Laser alignment of diiodoketene at 10 GW/cm²

Treat diiodoketene (SMILES O=C=C(I)I) as a rigid rotor with polarizabilities 17.96, 15.72 and 10.3 Å³ along its principal axes of inertia a, b and c (B3LYP/def2-SVPD), in a linearly polarized, nonresonant laser. With no angular momentum about the polarization, a state is a function of the polarization's direction n = (x, y, z) in that frame. In GHz, with L = −i n×∇ on the unit sphere, rounded rotational constants, a coupling of 0.3163 per Å³·GW/cm² and an isotropic shift dropped,

H = 2.11 L_x² + 0.577 L_y² + 0.453 L_z² − 24.2x² − 17.1y².

Ignoring nuclear spin, bound the ground level E, the distance δ to the lowest level that is odd under n → −n, and the alignment ⟨x²⟩. All claims are about this model, not about experiment.

Bounds, including derived ones, are rounded outwards (lower ones down, upper ones up). Percentages come from the printed numbers.

Write X = x², Y = y² and Z = z², so that X + Y + Z = 1. Since ‖(iL_x − w·yz)ψ‖² ≥ 0, L_x² ≥ w(Z − Y) − w²YZ for any real w, and cyclically for the other axes. The choices w = (−1.63, 5.5, −3.87) give

2.11 L_x² ≥ −3.4393(Z − Y) − 5.606059YZ,
0.577 L_y² ≥ 3.1735(X − Z) − 17.45425ZX,
0.453 L_z² ≥ −1.75311(Y − X) − 6.7845357XY,

so H ≥ U ≈ −19.2734X − 15.4138Y − 6.6128Z − 5.6061YZ − 17.4543ZX − 6.7845XY. A quadratic on a triangle is lowest at a corner, or at a stationary point of an edge or of the inside. The corners give −19.2734, −15.4138 and −6.6128, and the stationary points −19.6025 at (0.863, 0, 0.137), −19.5886 at (0.784, 0.216, 0) and −19.6210 at (0.816, 0.101, 0.083). Hence E ≥ −19.622, where the potential alone gives −24.2.

The table shows what each square is worth, with the other w's optimized again. If the w's add to zero, U is the local energy of the exponential of a quadratic form, as in Barta's method. Slack is the distance to the best upper bound below, −19.169889378, relative to the zero-point energy 5.03.

choice | bound | slack
all three free | −19.622 | 9.0%
sum zero: (−1.63, 5.5, −3.87) | −19.622 | 9.0%
without 2.11 L_x² | −19.814 | 13%
without 0.577 L_y² | −21.76 | 51%
without 0.453 L_z² | −20.63 | 29%

Here the third free parameter gains almost nothing over Barta's form.

From above, |x|⁴ has ⟨x²⟩ = 9/11 and energy 1.03·16/7 − 24.2·9/11 − 17.1/11, so E ≤ −19.000, too high by 3.4% of the zero-point energy. To converge, keep the spherical harmonics of one parity up to degree J (Ritz's upper bound), and among the rest replace the potential by −24.2. That lowers H and leaves only degree J + 2 coupled, while higher degrees lie above 0.453(J + 4)(J + 5) − 24.2.

J (even, odd) | E | odd level | δ | time
0, 1 | [−24, −13] | [−21.9, −16.9] | [−9, 8] | 9 ms
2, 3 | [−20.1, −18.4] | [−19.33, −18.96] | [−1.0, 1.2] | 10 ms
4, 5 | [−19.192, −19.129] | [−19.1595, −19.1503] | [−0.031, 0.042] | 10 ms
6, 7 | [−19.1702, −19.1690] | [−19.15698, −19.15686] | [0.0120, 0.0134] | 20 ms
8, 9 | [−19.1698908, −19.1698819] | [−19.15695255, −19.15695191] | [0.0129293, 0.0129389] | 20 ms
10, 11 | [−19.169889418, −19.169889378] | [−19.156952463, −19.156952460] | [0.0129369, 0.0129370] | 30 ms

This passes the three squares at J = 4. Without the laser δ would be 1.03, so it is now 0.013 of that. E is concave in the coefficient 24.2 of −x², with slope −⟨x²⟩. It is at least −19.00939 at 24 and −19.33075 at 24.4, and at most −19.16988 midway. So (−19.00939 + 19.16988)/0.2 ≤ ⟨x²⟩ ≤ (−19.16988 + 19.33075)/0.2, and the a axis of diiodoketene has 0.8024 ≤ ⟨x²⟩ ≤ 0.8044. The last Ritz state has means (0.803, 0.113, 0.083) for (X, Y, Z), uncertified.

Gaps and ratios use the printed bounds unless stated. Intermediate decimals and uncertified values are each rounded from full precision.